Pairing of 6 active spin-½ fermions in an evenly spaced ladder of 6-fold levels: quasi-spin bounds

The model keeps six levels at ε = 0, 1, 2, 3, 4, 5 (in model units), with room for Ω = 3, 3, 3, 3, 3, 3 time-reversed pairs. All 6 spin-½ fermions are paired (seniority 0). With p_j pairs in level j, and S₊ = Σ S_j₊ creating a pair in any state,
H = 2 p₂ + 4 p₃ + 6 p₄ + 8 p₅ + 10 p₆ − G S₊S₋, G = 0.8.
Bound the lowest energy E in this sector.

Bounds are rounded outwards (lower ones down, upper ones up), and the terms that go into them to the safe side. Gaps come from the printed numbers, unless stated otherwise.

The levels are quasi-spins 3/2, 3/2, 3/2, 3/2, 3/2, 3/2, with S_j₊S_j₋ = p_j(Ω_j − p_j + 1). The Fermi sea p = (3, 0, 0, 0, 0, 0) gives E ≤ 0 − 0.8·(3·1) = −2.4. The total quasi-spin is ≤ 9, so its Casimir gives S₊S₋ ≤ 3·16 = 48 and E ≥ 0 − 0.8·48 = −38.4. The state φ that attains 48 fills each level to 1/6, and has energy (1/6)·90 − 38.4 ≤ −23.40.

Cauchy–Schwarz. With weights w = 0.235, 0.197, 0.169, 0.148, 0.132, 0.119 of sum 1, S₊S₋ ≤ Σ S_j₊S_j₋/w_j, so H ≥ Σ f_j(p_j) with convex f_j:
f₁ = −(0.8/0.235) p(4 − p), increments −10.21, −3.40, 3.40
f₂ = 2 p − (0.8/0.197) p(4 − p), increments −10.18, −2.06, 6.06
f₃ = 4 p − (0.8/0.169) p(4 − p), increments −10.20, −0.73, 8.73
f₄ = 6 p − (0.8/0.148) p(4 − p), increments −10.22, 0.59, 11.41
f₅ = 8 p − (0.8/0.132) p(4 − p), increments −10.18, 1.94, 14.06
f₆ = 10 p − (0.8/0.119) p(4 − p), increments −10.17, 3.28, 16.72
The 3 smallest increments end at −10.20 (next: −10.18) and give p = (1, 0, 1, 1, 0, 0), so E ≥ −10.213 + 0 − 10.202 − 10.217 + 0 + 0 ≥ −30.64.

Cooper pairs as bosons. Since p_j ≥ S_j₊S_j₋/Ω_j, Cauchy–Schwarz shows that each pair has at least the energy z, for any z < 0 with G Σ Ω_j/(2ε_j − z) ≤ 1. At z = −10.199 that sum is 0.8·(3/10.199 + 3/12.199 + 3/14.199 + 3/16.199 + 3/18.199 + 3/20.199) < 1, so E ≥ 3·(−10.199) ≥ −30.60.

Two-level pieces. Write H as a sum of five pieces, each with one step of the spectrum and a share of G, so that E is at least the sum of their minima. With q pairs above level k, a piece is tridiagonal in q, for two quasi-spins that Perron–Frobenius makes maximal.
k | piece | quasi-spins | q | lowest ≥
1 | 2 q − 0.192 S₊S₋ | 3/2, 15/2 | 0 to 3 | −4.776
2 | 2 q − 0.208 S₊S₋ | 3, 6 | 0 to 3 | −6.678
3 | 2 q − 0.184 S₊S₋ | 9/2, 9/2 | 0 to 3 | −6.593
4 | 2 q − 0.144 S₊S₋ | 6, 3 | 0 to 3 | −5.628
5 | 2 q − 0.072 S₊S₋ | 15/2, 3/2 | 0 to 3 | −3.033
Piece 1 has diagonal (−0.576, −1.648, −1.952, −1.488) and off-diagonal −0.192·(√45, √112, √117). Shifted by 4.776, its pivots are 4.20, 2.73, 1.31, 0.0039 > 0.
Piece 2 has diagonal (−2.496, −2.576, −1.824, −0.24) and off-diagonal −0.208·(12, √220, √180). Shifted by 6.678, its pivots are 4.18, 2.61, 1.21, 0.0042 > 0.
Piece 3 has diagonal (−3.864, −2.6, −0.6, 2.136) and off-diagonal −0.184·(√189, 16, √189). Shifted by 6.593, its pivots are 2.73, 1.65, 0.735, 0.019 > 0.
Summing all five, E ≥ −26.71.

Barta. No off-diagonal element of H is positive, so E is at least the least local energy Hψ/ψ of any ψ > 0. With the amplitude Π x_j^p_j on each placement of the 3 pairs, Hψ/ψ = Σ 2ε_j p_j − G[3 + (Σ p_j/x_j)(Σ (Ω_j − p_j) x_j)]. For x = 1, 0.836, 0.7183, 0.6296, 0.5604, 0.5049, the five lowest of the 56 fillings p and the highest are
(0, 3, 0, 0, 0, 0): 6 − 0.8·(3 + 3.588517·10.2396) ≥ −25.796
(0, 0, 0, 0, 0, 3): 30 − 0.8·(3 + 5.9418·11.2329) ≥ −25.795
(3, 0, 0, 0, 0, 0): 0 − 0.8·(3 + 3·9.7476) ≥ −25.795
(0, 0, 0, 0, 3, 0): 24 − 0.8·(3 + 5.35332·11.0664) ≥ −25.794
(0, 0, 0, 3, 0, 0): 18 − 0.8·(3 + 4.765·10.8588) ≥ −25.794
(2, 0, 0, 0, 0, 1): 10 − 0.8·(3 + 3.9806·10.2427) ≥ −25.018
So E ≥ −25.796.

The projected BCS state (S₁₊ + 0.85 S₂₊ + 0.73 S₃₊ + 0.63 S₄₊ + 0.56 S₅₊ + 0.5 S₆₊)³|0⟩/3! has a squared norm of about 121, the t³ coefficient of (1 + t)³ (1 + 0.7225 t)³ (1 + 0.5329 t)³ (1 + 0.3969 t)³ (1 + 0.3136 t)³ (1 + 0.25 t)³. It has ⟨p⟩ ≈ 0.864, 0.663, 0.510, 0.392, 0.315, 0.255 and, from unrounded values, Σ 2ε_j⟨p_j⟩ ≤ 10.79481 and ⟨S₊S₋⟩ ≥ 45.38661, so E ≤ 10.79481 − 0.8·45.38661 ≤ −25.5144. Barta's least and greatest local energies Hψ/ψ for a converged ψ > 0 (56 components, 20 ms) give −25.5159 ≤ E ≤ −25.5158, with ⟨p⟩ ≈ 0.865, 0.658, 0.507, 0.397, 0.316, 0.257. That upper bound is a gain of 23.1158 on the sea, of which this projected state misses 0.0061%.

The column G = 0.8 gives the gap from each lower bound above to −25.5158, as a share of that gain. The other two use their own gains, and retuned, unrounded bounds.
method | G = 0.2 | G = 0.8 | G = 3.2 | time
Casimir | 631% | 56% | 11% | <1 ms
Cauchy–Schwarz | 50% | 22% | 15% | 30 ms
bosons | 146% | 22% | 7.4% | 0.2 s
two-level pieces | 108% | 5.2% | 0.26% | 0.1 s
Barta | 49% | 1.2% | 0.055% | 30 ms